Sums of squares for the cluster–Ising chain in a field

Each site n ∈ ℤ has a spin ½, with Pauli matrices Xₙ, Yₙ, Zₙ, and

H = Σₙ [−XₙZₙ₊₁Xₙ₊₂ − XₙXₙ₊₁ − Zₙ].

Bound the ground-state energy per site, e, by writing H as a constant plus squares.

Bounds are rounded outwards (lower ones down, upper ones up), but values after ≈ are rounded to the nearest. Gaps come from the printed numbers.

Term by term, e ≥ −3. Anticommuting terms do better: (−X₁Z₂X₃ − X₁X₂ − Z₁)² = 3, so e ≥ −√3 ≥ −1.733.

A square A†A has a nonnegative mean, and a Pauli string's lies in [−1, 1]. Write ≃ for equality once summed over translates.
A = 7 − 4Z₁ − 4X₁X₂ − 4X₁Z₂X₃ has A†A = 97 − 56Z₁ − 56X₁X₂ − 56X₁Z₂X₃.
The summand of H is then ≃ (1/56) A†A − 97/56, so e ≥ −97/56 ≈ −1.7321. That does no better than the anticommuting sets.

Matrix-product states of bond dimension χ give e ≤ −1.6771 (χ = 2) and −1.6776 (χ = 4 to 32). The best product state found has −1.6311, which puts the correlation energy at about 0.0465. Gaps to −1.6776 below are fractions of that.

A semidefinite program finds the best squares built from all strings, of limited length, in a window of sites, with leftover terms of H bounded by their size:

most factors | most sites spanned | window | strings | e ≥ | gap | time
1 | 1 | 4 | 13 | −2.332 | 14× | 0.01 s
1 | 1 | 12 | 37 | −2.311 | 14× | 0.02 s
2 | 2 | 4 | 40 | −1.7321 | 117% | 0.02 s
2 | 2 | 10 | 112 | −1.693 | 33% | 0.1 s
2 | 3 | 6 | 100 | −1.689 | 25% | 0.08 s
3 | 3 | 4 | 112 | −1.7321 | 117% | 0.06 s
3 | 3 | 6 | 208 | −1.689 | 25% | 0.4 s
2 | 3 | 10 | 184 | −1.6841 | 14% | 0.4 s
3 | 3 | 8 | 304 | −1.6802 | 5.6% | 4 s
3 | 4 | 6 | 397 | −1.689 | 25% | 3 s

So −1.6802 ≤ e ≤ −1.6776. The lower bound comes from the row (3, 3, 8), by a separate certificate that is not printed. The row (2, 3, 10) falls from −1.6841 to −1.6855 when the squares may not use XₙYₙ₊₁ anywhere, −1.6855 without YₙXₙ₊₁, −1.6854 without XₙXₙ₊₁, −1.6854 without Xₙ, −1.6851 without Yₙ, −1.6849 without ZₙXₙ₊₁, −1.6849 without XₙZₙ₊₁ and −1.6847 without ZₙZₙ₊₁. Other strings, which it uses no more than these, were not tested.

uncertified mean | best row's optimum | trial state
XₙZₙ₊₁Xₙ₊₂ | 0.523 | 0.517
XₙXₙ₊₁ | 0.635 | 0.643
Zₙ | 0.523 | 0.517